A two-dimensional donor with Rashba and Dresselhaus couplings

In effective atomic units, H = ½p² + 2.5σ_xp_y − ½σ_yp_x − 1/r, with Pauli matrices σ. The Rashba and Dresselhaus constants are 1.5 and 1, with x along [110]. Enclose E, the lowest level with J_z = L_z + σ_z/2 ≡ 1/2 mod 2, in the 2D continuum.

Bounds are rounded outwards (lower ones down, upper ones up), and each ε up to which W ≥ 0 is proved is rounded down. Gaps and percentages come from the printed numbers.

Without the attraction, H₀ has the lowest band ½p² − √((2.5p_y)² + (½p_x)²). Its minimum is at |p| = 2.5, where the energy is E₀ = −2.5²/2 = −3.125.

Absorbing the coupling into a matrix gauge field costs at most (0.25 + 6.25)/2, so the diamagnetic inequality gives E ≥ −2 − 3.25 = −5.25. Giving 0.22p² to the attraction puts its lowest level in this sector, n = 1/2, at −2/0.44. Then the band of H₀ − 0.22p² starts at −2.5²/1.12 = −625/112. Together, E ≥ −10.126. From above, the trial function e^(−λr) with n, m, spin = 1/2, 0, ↑ has ⟨H⟩ = 0.5λ² − 2λ, and λ = 2 gives E ≤ −2.

To prove E ≥ ε, show that H − ε has no negative eigenvalue. For a share t of the kinetic energy, write H − ε = [t(p² + λ²)/2 − 1/r] + W. The bracket is diagonal in the Sturmians, which are Coulomb functions with the common exponent λ and ⟨1/r⟩ = 1. Its entries are tλn − 1, with n = radial nodes + |m| + ½, so only the first few are negative. If W ≥ 0, then W ≥ WP(PWP)⁻¹PW for any projector P (Aronszajn), and with P on a few Sturmians that leaves a finite matrix. For one function φ, with w = ⟨s, Wφ⟩ on each Sturmian s, the determinant changes sign, so that one negative eigenvalue is lifted, if ⟨φ, Wφ⟩ + Σw²/(tλn − 1) < 0. Sturmians left out of a table have w = 0.

Take t = 0.32, λ = 3.5 and ε = −6.7. Then the band of H₀ − 0.16p² starts at −2.5²/1.36 = −625/136. That is at least ε + tλ²/2 = −4.74, so W ≥ 0. For the single Sturmian φ with n, m, spin = 1/2, 0, ↑,
  Wφ = [1.19/r + 0.575 + 2.5σ_xp_y − ½σ_yp_x]φ.
The table has each operator's element between s and φ at λ = 1. By scaling, w is their sum with the weights 0.575/3.5 ≈ 0.164286, 2.5 and −0.5, plus 1.19 for s = φ.
s (n, m, spin) | overlap | σ_xp_y | σ_yp_x | w | tλn − 1 | w²/(tλn − 1)
1/2, 0, ↑ | 1/2 | 0 | 0 | 1.2721 | −0.44 | −3.6778
3/2, 0, ↑ | −1/2 | 0 | 0 | −0.082143 | 0.68 | 0.00992
3/2, 1, ↓ | 0 | √2/4 | −√2/4 | 1.0607 | 0.68 | 1.6545
3/2, −1, ↓ | 0 | −√2/4 | −√2/4 | −0.70711 | 0.68 | 0.73530
The last column and ⟨φ, Wφ⟩ = 1.2721 add up to −0.0060 < 0. That lifts the bracket's only negative entry, so E ≥ −6.7.

A mixture φ = Σ c·s does better, at t = 0.28, λ = 3 and ε = −5.77. Then the band of H₀ − 0.14p² starts at −2.5²/1.44 = −625/144. That covers ε + tλ²/2 = −4.51. With ⟨X⟩ for ⟨s, Xφ⟩ at λ = 3,
  w = ⟨s, Wφ⟩ = 2.16·n·c + 1.27⟨1⟩ + 2.5⟨σ_xp_y⟩ − 0.5⟨σ_yp_x⟩.
s (n, m, spin) | c | ⟨1⟩ | ⟨σ_xp_y⟩ | ⟨σ_yp_x⟩ | w | tλn − 1 | w²/(tλn − 1)
1/2, 0, ↑ | 20 | 3.1667 | −2.8284 | 0.70711 | 18.197 | −0.58 | −570.92
3/2, 0, ↑ | 1 | −2.83333 | 0 | 0 | −0.35833 | 0.26 | 0.494
3/2, 1, ↓ | −5 | −2.5000 | 7.0711 | −7.0711 | 1.8383 | 0.26 | 12.997
3/2, −1, ↓ | 3 | 1.5000 | −7.0711 | −7.0711 | −2.5172 | 0.26 | 24.370
5/2, 0, ↑ | 0 | −0.33333 | 2.8284 | −0.70711 | 7.0012 | 1.1 | 44.561
5/2, 1, ↓ | 0 | 1.4434 | 0.61237 | −0.61237 | 3.6702 | 1.1 | 12.246
5/2, −1, ↓ | 0 | −0.86603 | −0.61237 | −0.61237 | −2.3246 | 1.1 | 4.9125
5/2, 2, ↑ | 0 | 0 | −4.3301 | −4.3301 | −8.6602 | 1.1 | 68.181
5/2, −2, ↑ | 0 | 0 | −2.5981 | 2.5981 | −7.7943 | 1.1 | 55.228
Here Σ cw = 346.8 and the last column sums to −347.9. Their total is negative, so E ≥ −5.77.

Now P takes all Sturmians with n ≤ N. The upper bound is Rayleigh–Ritz's in the same shells, with its own λ, and both are checked in interval arithmetic.
N | functions | λ | t | lower | upper | gap/binding | seconds, given λ
1/2 | 1 | 3.5 | 0.32 | −6.7 | −2.0 | 2.3 | 0.008
3/2 | 4 | 3.5 | 0.244 | −5.66 | −4.34 | 0.65 | 0.009
5/2 | 9 | 3.5 | 0.216 | −5.32 | −4.93 | 0.19 | 0.009
9/2 | 25 | 3 | 0.237 | −5.173 | −5.141 | 0.016 | 0.01
13/2 | 49 | 3 | 0.236 | −5.16038 | −5.1582 | 0.0011 | 0.02
19/2 | 100 | 3 | 0.236 | −5.159555 | −5.159520 | 1.7e-5 | 0.03
27/2 | 196 | 3 | 0.23 | −5.15954201 | −5.15954186 | 7.4e-8 | 0.04
The binding energy obeys 2.03454186 ≤ E₀ − E ≤ 2.03454201, and relative gaps use its lower end. The earlier lower bounds fall short of the best upper one by 4.4% (diamagnetic inequality), 244% (shared kinetic energy), 76% (one-function projection) and 30% (mixture).

Perturbation theory from −2 adds −3.25 (|m| = 1) at second order. Its total, −5.2500, is below the best lower bound by 4.4% of the binding energy.

Keeping only the lowest angular momenta, at N = 19/2 and the same λ, with t searched afresh:
max abs(m) | its weight in ψ at N = 27/2 (uncertified) | lower | upper
0 | 0.5220 | −6.7 | −2.0
1 | 0.3498 | −5.61 | −4.53
2 | 0.0949 | −5.30 | −5.01
3 | 0.0251 | −5.192 | −5.124
4 | 0.0062 | −5.1674 | −5.1507

At N = 19/2 and λ = 3, a small t leaves more Sturmians with tλn < 1, and a large t makes W ≥ 0 fail sooner:
t | 1/(tλ) | W ≥ 0 is proved up to ε = | lower
0.02 | 16.7 | −3.279 | none found
0.06 | 5.56 | −3.595 | −5.15989
0.1 | 3.33 | −3.923 | −5.15967
0.236 | 1.41 | −5.153 | −5.159555
0.47 | 0.709 | −8.012 | −8.02

The best Ritz function's moments (uncertified), with the first trial's in brackets, are ⟨1/r⟩ ≈ 4.05 (4.00), ⟨r⟩ ≈ 0.492 (0.500), ⟨σ_xp_y⟩ ≈ −2.48 (0) and ⟨σ_yp_x⟩ ≈ 0.141 (0).

Varying a factor on the coupling:
factor | E₀ | binding at least | at most
0.3 | −9/32 | 2.0092 | 2.0093
0.7 | −49/32 | 2.0274 | 2.0275
1 | −3.125 | 2.0345 | 2.0346
1.4 | −6.125 | 2.0384 | 2.0385